Three proposed lower bounds for three attracting masses, 1, 2 and 9

In the 3D continuum (ħ = 1), three particles with masses 1, 2 and 9 have
H = p₁²/2 + p₂²/4 + p₃²/18 − 5/r₁₂ − 1/r₁₃ − 1/r₂₃.
E is the bottom of the spectrum at zero total momentum.
Test these claims.
(a) Replace each −g/r by its tangent in r², −3g/(2d) + gr²/(2d³), with g/d³ = 0.3mᵢmⱼ. All six modes then have frequency √3.6, so E ≥ 3√3.6 − 1.5·(15^(1/3) + 2.7^(1/3) + 5.4^(1/3)).
(b) E is concave in the inverse masses and couplings, so they may be replaced by their means, 29/54 and 7/3. Hall and Post's bound then gives E ≥ −(9/8)·(7/3)²/(29/54).
(c) The local energy of exp(−5r₁₂/3 − 0.45r₁₃ − 9r₂₃/11) is at least its value for a large triangle, where the 1/r terms vanish and no cosine exceeds 1: E ≥ (−25/3 − 0.45 − 9/11 − 3 − 30/11 − 9/55)/4.

Final and intermediate bounds are rounded outwards (lower ones down, upper ones up) unless marked otherwise, with their coefficients rounded in the safe direction. The gap comes from the printed bounds.

1. A trial state. Any state's mean energy bounds E from above. Put r₁₂ = x + y, r₁₃ = x + z, r₂₃ = y + z, with volume r₁₂r₁₃r₂₃ dx dy dz. For the weight exp(−αx − βy − γz), let Π = αβγ. In units of 1/Π³, the overlap (the integral of 1) is 2(α + β + γ)(αβ + αγ + βγ) − 4Π, and the integral of 1/r₁₂ is 2α²β² + (α + β + γ)Π. By parts, ψ = e^(−F) has ⟨p²⟩ = ⟨∇²F⟩/2. Take ψ = exp(−2r₁₂ − r₁₃ − 3r₂₃/2).
ψ² has (α, β, γ) = (6, 7, 5), Π = 210 and overlap 2·18·107 − 4·210 = 3012. 1/r₁₂ gives 2·42² + 3780 = 7308, 1/r₁₃ gives 2·30² + 3780 = 5580 and 1/r₂₃ gives 2·35² + 3780 = 6230.
Then p₁² gives 2·7308 + 5580 = 20196, p₂² gives 2·7308 + (3/2)·6230 = 23961 and p₃² gives 5580 + (3/2)·6230 = 14925. The kinetic energy is (1/2)·20196 + (1/4)·23961 + (1/18)·14925 = 203009/12 and the net attraction is 5·7308 + 5580 + 6230 = 48350.
Multiplying the exponents by λ gives ⟨H⟩ ≤ 5.6167λ² − 16.052λ. At λ ≈ 1.429, E ≤ −16.052²/(4·5.6167) ≤ −11.46.

2. A bound that holds. Each of these momenta is conjugate to its pair's separation, and is squared using p₁ + p₂ + p₃ = 0:
k₁₂ = 0.65p₁ − 0.35p₂, k₁₂² = 0.65p₁² + 0.35p₂² − 0.2275p₃²
k₁₃ = 0.4p₁ − 0.6p₃, k₁₃² = 0.4p₁² − 0.24p₂² + 0.6p₃²
k₂₃ = p₂/3 − 2p₃/3, k₂₃² = −2p₁²/9 + p₂²/3 + 2p₃²/3
The kinetic energy is at least 0.702k₁₂² + 0.192k₁₃² + 0.15k₂₃², term by term:
p₁²: 0.65·0.702 + 0.4·0.192 − (2/9)·0.15 ≤ 1/2
p₂²: 0.35·0.702 − 0.24·0.192 + (1/3)·0.15 ≤ 1/4
p₃²: −0.2275·0.702 + 0.6·0.192 + (2/3)·0.15 ≤ 1/18
As ak² − g/r ≥ −g²/(4a), E ≥ −(25/0.702 + 1/0.192 + 1/0.15)/4 ≥ −11.88.

3. The claims.
(a) comes to −2.73 (rounded down), and is false: the trial state lies at least 8.73 below it. −1/r is concave in r², so its tangents lie above it, and the number is an upper bound.
(b) comes to −11.41 (rounded down), and is false: the trial state lies at least 0.05 below it. Concavity runs the other way: the symmetric system is the mean of the six relabellings of this one, so its energy is at least E.
(c) comes to −3.88 (rounded down), and is false: the trial state lies at least 7.58 below it. Those exponents are half the cusp values, so −5/(2r₁₂) − 1/(2r₁₃) − 1/(2r₂₃) is left over and the local energy has no lower bound.

Result: −11.88 ≤ E ≤ −11.46. The gap is 3.7% of the trial state's total binding, 11.46.